Moment hierarchy for the mixed-spin (1/2, 1) Heisenberg model on a modulated hyperkagome lattice, J = (1, 0.4, −1, 0.5)

Spins 1/2 (A and C sites) and 1 (B sites) sit on an infinite hyperkagome lattice with a periodic pattern of couplings. Its 3D cell has six sites (A1 to A4, B, C), and B(0,0,1) is B shifted by (0,0,1) cells. Each cell's twelve bonds form four symmetry classes:
class 1, J₁ = 1: A1–A3, A2–A4 (making dimers)
class 2, J₂ = 0.4: A1–B, A2–B(0,0,1), A3–B, A4–B(0,0,1) (making four-arm stars)
class 3, J₃ = −1: A1–C, A2–C, A3–C(0,1,0), A4–C(−1,0,0) (making four-arm stars)
class 4, J₄ = 0.5: A1–A2, A3–A4(1,1,0) (making dimers)
H = Σ J Sᵢ·Sⱼ counts each bond once, with ħ = 1. Bound the ground-state energy per site, e.

Bounds and proved ranges are rounded outwards (lower ends down, upper ends up), and a tiny safety margin can shift even round values. Gaps and percentages come from the printed numbers.

Let c₁, c₂, c₃, c₄ be the means of ⟨S·S⟩ over each class. Then e = (1/3)c₁ + (4/15)c₂ − (2/3)c₃ + (1/6)c₄. Adding angular momenta shows −c₃ ≥ −1/4 on a bond, c₁ + c₄ ≥ −1 on a two-arm star (A1, A2, A3), c₁ + c₂ ≥ −5/4 on a two-arm star (A1, A3, B) and c₁ + c₂ + c₄ ≥ −3/2 on a three-arm star (A1, A2, A3, B). Multiplying by 2/3, 1/15, 1/6 and 0.1 and summing gives e ≥ −0.5917.

Any state bounds e from above. These repeat a unit along the given cell vectors, perhaps with commuting or disjoint gates on top, so that interval arithmetic can evaluate them on the infinite lattice.
optimized unit | repeated by | e ≤
twelve unentangled spins | (1,1,1) (1,−1,0) (0,0,1) | −0.235 + 10⁻⁶
twelve spins with 24 commuting gates exp(−iθSᶻSᶻ), one a bond, in local axes | (1,1,1) (1,−1,0) (0,0,1) | −0.3155
one 12-site cluster | (1,1,0) (1,0,1) (0,1,1) | −0.3230
two 12-site clusters joined by six 4-site gates | (1,1,2) (1,1,0) (1,−1,0) | −0.3294

The matrix ⟨P†Q⟩ over any list of operators is positive semidefinite in every state. A ground state averaged over symmetries keeps its energy, so entries can be equated under translations and 4 point operations, and many vanish or coincide by spin symmetries and time reversal. Optimizing over the remaining entries, or moments, is a semidefinite program, whose dual certificate is verified in interval arithmetic. Lists are centred on A1, B and C, with 1 included, and reach is the sum of an operator's sites' distances from the centre, in bonds. For example, with A1, A3, B as sites 0 to 2, the matrix's real part, summed over components, includes
P \ Q | S₀ | S₁ | S₂ | iS₀×S₁ | iS₀×S₂
S₀ | 3/4 | c₁ | c₂ | −c₁ | −c₂
S₁ | c₁ | 3/4 | c₂ | c₁ | 0
S₂ | c₂ | c₂ | 2 | 0 | c₂
iS₀×S₁ | −c₁ | c₁ | 0 | 3/8 − (1/2)c₁ | (1/2)c₂
iS₀×S₂ | −c₂ | 0 | c₂ | (1/2)c₂ | 1 − (1/2)c₂

rung | operators added (how many at each centre) | moments | e ≥ | relative gap to −0.3294 | uncertified c₁, c₂, c₃, c₄ | seconds
1 | Sᵢ to reach 1 (5+5+5) | 12 | −0.6784 | 106% | −0.59, −0.40, 0.75, 0.75 | <0.1
2 | Sᵢ to reach 3 (29+29+29) | 160 | −0.6784 | 106% | −0.59, −0.40, 0.75, 0.75 | <0.1
3 | Sᵢ·Sⱼ on bonds to reach 4 (18+18+18) | 262 | −0.4074 | 24% | −0.59, −0.32, 0.18, −0.02 | 0.1
4 | Sᵢ×Sⱼ on bonds to reach 4 (18+18+18) | 460 | −0.3662 | 11% | −0.62, −0.13, 0.17, −0.06 | 0.2
5 | rank-2 SᵢSⱼ on bonds to reach 4 (18+18+18) | 460 | −0.3662 | 11% | −0.62, −0.13, 0.17, −0.06 | 0.2
6 | products of spins two steps apart to reach 2 (36+36+36) | 838 | −0.3613 | 9.7% | −0.57, −0.17, 0.17, −0.07 | 0.7
7 | three-spin products to reach 2 (24+24+24) | 1057 | −0.3546 | 7.7% | −0.56, −0.17, 0.17, −0.04 | 1
8 | Sᵢ×Sⱼ on bonds to reach 5 (34+34+34); products of spins two steps apart to reach 3 (60+60+60); three-spin products to reach 4 (88+88+88) | 4225 | −0.3511 | 6.6% | −0.56, −0.18, 0.17, −0.03 | 27
Rank 2 is the symmetric traceless part of the tensor product, and pairs two steps apart get all three products. Three-spin products live on connected triples, as Sᵢ(Sⱼ·Sₖ) and Sᵢ·(Sⱼ×Sₖ). The levels of a bond require −c₃ ≥ −0.25, but rungs 1 and 2 have −0.75 and −0.75. Rung 3 has −0.18.

Starting from rung 7's −0.3546, each group of operators is either dropped or extended by one shell, and the extensions' gains were used to choose rung 8:
operators | e ≥ if dropped | next reach (how many) | moments | e ≥ if extended
Sᵢ | −0.3576 | 4 (61+61+61) | 1968 | −0.3543
Sᵢ·Sⱼ on bonds | −0.3547 | 5 (34+34+34) | 1400 | −0.3543
Sᵢ×Sⱼ on bonds | −0.3573 | 5 (34+34+34) | 1743 | −0.3539
rank-2 SᵢSⱼ on bonds | −0.3546 | 5 (34+34+34) | 2086 | −0.3546
products of spins two steps apart | −0.3573 | 3 (60+60+60) | 1501 | −0.3540
three-spin products | −0.3613 | 3 (56+56+56) | 1423 | −0.3534
Dropping three-spin products costs most, 0.0067 or 27% of that rung's gap. Of the extensions that were run, that of three-spin products gains most, 0.0012 or 4.8% of that rung's gap. Adding Sᵢ·Sⱼ on bonds gained 0.271 at first, but only 0.0001 of that is lost by dropping them now.

Rung 8 raises the −0.5917 worked out above to −0.3511, with a separate certificate that isn't printed. So −0.3511 ≤ e ≤ −0.3294, which is 0.0944 to 0.1161 below the unentangled state's −0.235. Diagonalizing 18 sites with periods (1,1,−1) (1,0,1) (0,1,1) gives an uncertified −0.3424. Minimizing and maximizing a mean under rung 7 and e ≤ −0.3294 bounds it too.
symmetry-averaged mean | rung 8, uncertified | best trial state | proved range
c₁ | −0.555 | −0.555 | −0.712 to −0.231
c₂ | −0.175 | −0.156 | −0.484 to 0.022
c₃ | 0.172 | 0.170 | not run
c₄ | −0.028 | 0.064 | −0.345 to 0.214
S·S on A1–A4 (2 steps) | 0.022 | not run | −0.273 to 0.214
S·S on A1–A4(1,0,0) (2 steps) | 0.098 | not run | ≥ −0.253
S·S on A1–A2(1,0,0) (3 steps) | −0.085 | not run | ≥ −0.422
S·S on A1–A3(0,0,1) (3 steps) | 0.014 | not run | not run
S·S on A1–A1(1,0,0) (4 steps) | 0.009 | not run | not run

At other values of J₃, rung 7 and a state with commuting gates, its repeating unit and angles chosen afresh for each row, give these bounds, beside the rung's uncertified means:
J₃ | e ≥ | e ≤ | relative gap | c₁ | c₂ | c₃ | c₄ | S·S on A1–A4
−1.75 | −0.4543 | −0.4115 | 10% | −0.47 | −0.25 | 0.22 | 0.13 | −0.12
−1.5 | −0.4186 | −0.3770 | 11% | −0.50 | −0.22 | 0.21 | 0.10 | −0.08
−1.25 | −0.3850 | −0.3447 | 12% | −0.54 | −0.19 | 0.19 | 0.04 | −0.03
−0.75 | −0.3277 | −0.2904 | 13% | −0.56 | −0.17 | 0.15 | −0.12 | 0.07
−0.5 | −0.3045 | −0.2582 | 18% | −0.55 | −0.18 | 0.13 | −0.19 | 0.11
0 | −0.2746 | −0.2499 | 9.9% | −0.49 | −0.21 | 0.00 | −0.33 | 0.18